Heisenberg network of six spins with a staggered mode

With Pauli matrices X, Y, Z, and no cut-off on the quanta, whose energy is the unit,
H = h + a†a + gV(a + a†), g = 0.3,
h = Z₁ + Z₂ + Z₃ + Z₄ + Z₅ + Z₆ + X₁X₂ + Y₁Y₂ + Z₁Z₂ + X₁X₄ + Y₁Y₄ + Z₁Z₄ + X₂X₃ + Y₂Y₃ + Z₂Z₃ + X₂X₄ + Y₂Y₄ + Z₂Z₄ + X₂X₅ + Y₂Y₅ + Z₂Z₅ + X₃X₄ + Y₃Y₄ + Z₃Z₄ + X₃X₅ + Y₃Y₅ + Z₃Z₅ + X₃X₆ + Y₃Y₆ + Z₃Z₆ + X₄X₅ + Y₄Y₅ + Z₄Z₅ + X₅X₆ + Y₅Y₆ + Z₅Z₆,
V = Z₁ − Z₂ + Z₃ − Z₄ + Z₅ − Z₆.
Enclose the lowest energy E.

Bounds are rounded outwards (lower ones down, upper ones up). Gaps come from the printed numbers.

h has the lowest level −11.657. With |A|² = A†A, dropping |a + gV|² leaves h − 0.09V² ≥ −13.606, where
V² = 6 − 2(Z₁Z₂ − Z₁Z₃ + Z₁Z₄ − Z₁Z₅ + Z₁Z₆ + Z₂Z₃ − Z₂Z₄ + Z₂Z₅ − Z₂Z₆ + Z₃Z₄ − Z₃Z₅ + Z₃Z₆ + Z₄Z₅ − Z₄Z₆ + Z₅Z₆).
The bound ignores the commutators
C = [h, V] = 4i(X₁Y₂ − Y₁X₂ + X₁Y₄ − Y₁X₄ − X₂Y₃ + Y₂X₃ − X₂Y₅ + Y₂X₅ + X₃Y₄ − Y₃X₄ + X₃Y₆ − Y₃X₆ − X₄Y₅ + Y₄X₅ + X₅Y₆ − Y₅X₆),
D = [V, C] = −16(X₁X₂ + Y₁Y₂ + X₁X₄ + Y₁Y₄ + X₂X₃ + Y₂Y₃ + X₂X₅ + Y₂Y₅ + X₃X₄ + Y₃Y₄ + X₃X₆ + Y₃Y₆ + X₄X₅ + Y₄Y₅ + X₅X₆ + Y₅Y₆),
C†C = 256 − 32(Z₁Z₂ + Z₁Z₄ + Z₂Z₃ + Z₂Z₅ + Z₃Z₄ + Z₃Z₆ + Z₄Z₅ + Z₅Z₆) + 64(X₁X₃ + Y₁Y₃ + X₁X₅ + Y₁Y₅ + X₂X₆ + Y₂Y₆ + X₄X₆ + Y₄Y₆) + 96(X₂X₄ + Y₂Y₄ + X₃X₅ + Y₃Y₅) − 32(X₁X₂Y₃Y₄ + X₁Y₂Y₃X₄ + Y₁X₂X₃Y₄ + Y₁Y₂X₃X₄ − X₁Y₂X₃Y₆ + X₁Y₂Y₃X₆ + Y₁X₂X₃Y₆ − Y₁X₂Y₃X₆ + X₁X₂Y₄Y₅ + X₁Y₂X₄Y₅ + Y₁X₂Y₄X₅ + Y₁Y₂X₄X₅ − X₁Y₂X₅Y₆ + X₁Y₂Y₅X₆ + Y₁X₂X₅Y₆ − Y₁X₂Y₅X₆ − X₁X₃Y₄Y₆ + X₁Y₃Y₄X₆ + Y₁X₃X₄Y₆ − Y₁Y₃X₄X₆ − X₁Y₄X₅Y₆ + X₁Y₄Y₅X₆ + Y₁X₄X₅Y₆ − Y₁X₄Y₅X₆ + X₂X₃Y₄Y₅ + X₂Y₃Y₄X₅ + Y₂X₃X₄Y₅ + Y₂Y₃X₄X₅ + X₂X₃Y₅Y₆ + X₂Y₃X₅Y₆ + Y₂X₃Y₅X₆ + Y₂Y₃X₅X₆ + X₃X₄Y₅Y₆ + X₃Y₄Y₅X₆ + Y₃X₄X₅Y₆ + Y₃Y₄X₅X₆) + 64(X₁Y₂X₃Y₄ + Y₁X₂Y₃X₄ + X₁Y₂Y₄X₅ + Y₁X₂X₄Y₅ + X₂Y₃X₄Y₅ + Y₂X₃Y₄X₅ + X₂Y₃Y₅X₆ + Y₂X₃X₅Y₆ + X₃Y₄X₅Y₆ + Y₃X₄Y₅X₆).

Eigenstates have ⟨[H, Va]⟩ = ⟨(C − V)a − gV²⟩ = 0. Adding cg times this and its adjoint turns the square into |a + g(1 − c)V − gcC|², and leaves h − g²[(1 + c²)V² − c(1 − c)D + c²C†C]. Its lowest level, a lower bound on E for any c, is at least −13.119 at c = 0.05, −12.812 at 0.1, −12.677 at 0.15, −13.963 at 0.2 and −16.144 at 0.25 (near the best of eleven values tried, 20 ms in all). For c = 0.15 the operator is
h − 0.092025V² + 0.011475D − 0.002025C†C.

The adiabatic bound works with the coordinate q = (a + a†)/2 instead. The zero-point energy of an oscillator of frequency κ gives a†a ≥ (1 − κ²)q² − (1 − κ)/2, and what is left can be minimized at each q. The lowest level of h + 0.6qV is concave in q, so it lies above its chords, and its slope is at most 3.6 in size. At q = 0, ±0.4, …, ±2.4 it is at least −11.657, −11.958, −12.701, −13.674, −14.769, −15.939, −17.159. With κ = 0.15 the worst piece is −10.389 − 2.7375q + 0.9775q² − 0.425, at q ≈ 1.400, so E ≥ −12.731. A finer grid gives −12.719 at κ = 0.15, and a coherent state at q = 1.4 gives E ≤ −12.249.

Ritz gives −12.023 with 1 quantum, −12.177 with 2, −12.337 with 4 and −12.3949 with 8. From below, E ≥ x if every 64×64 pivot Fₙ = h + n − x − (n + 1)g²VFₙ₊₁⁻¹V is positive, where a completed square shows Fₙ ≥ n/2 for large n. With that and Ritz at 28 quanta, E is in [−12.3960327, −12.3960326] (0.3 s). Relative to the shift from h's level (≈ 0.739) the gaps are 164% (square), 38% (commutator) and 44% (adiabatic).

uncertified means | h | V² | D | C†C
lowest level at c = 0 | −11.47 | 23.69 | 128.93 | 231.93
at c = 0.15 | −11.25 | 25.62 | 119.10 | 215.90
Ritz state, with ⟨a†a⟩ ≈ 1.3 | −10.69 | 25.22 | 111.50 | 404.13

As g varies, with the lower bounds on the left:
g | square | commutator (c) | adiabatic (κ) | E | coherent state
0.075 | −11.768 | −11.705 (0.15) | −11.692 (0.93) | [−11.682, −11.681] | −11.656
0.15 | −12.109 | −11.858 (0.15) | −11.803 (0.75) | [−11.765, −11.764] | −11.656
0.225 | −12.707 | −12.150 (0.15) | −12.054 (0.35) | [−11.944, −11.943] | −11.672
0.3 | −13.606 | −12.677 (0.15) | −12.719 (0.15) | [−12.397, −12.396] | −12.249
0.45 | −16.522 | −15.692 (0.05) | −15.734 (0.05) | [−15.273, −15.272] | −15.242
0.6 | −21.228 | −20.377 (0.05) | −20.789 (0) | [−20.303, −20.302] | −20.287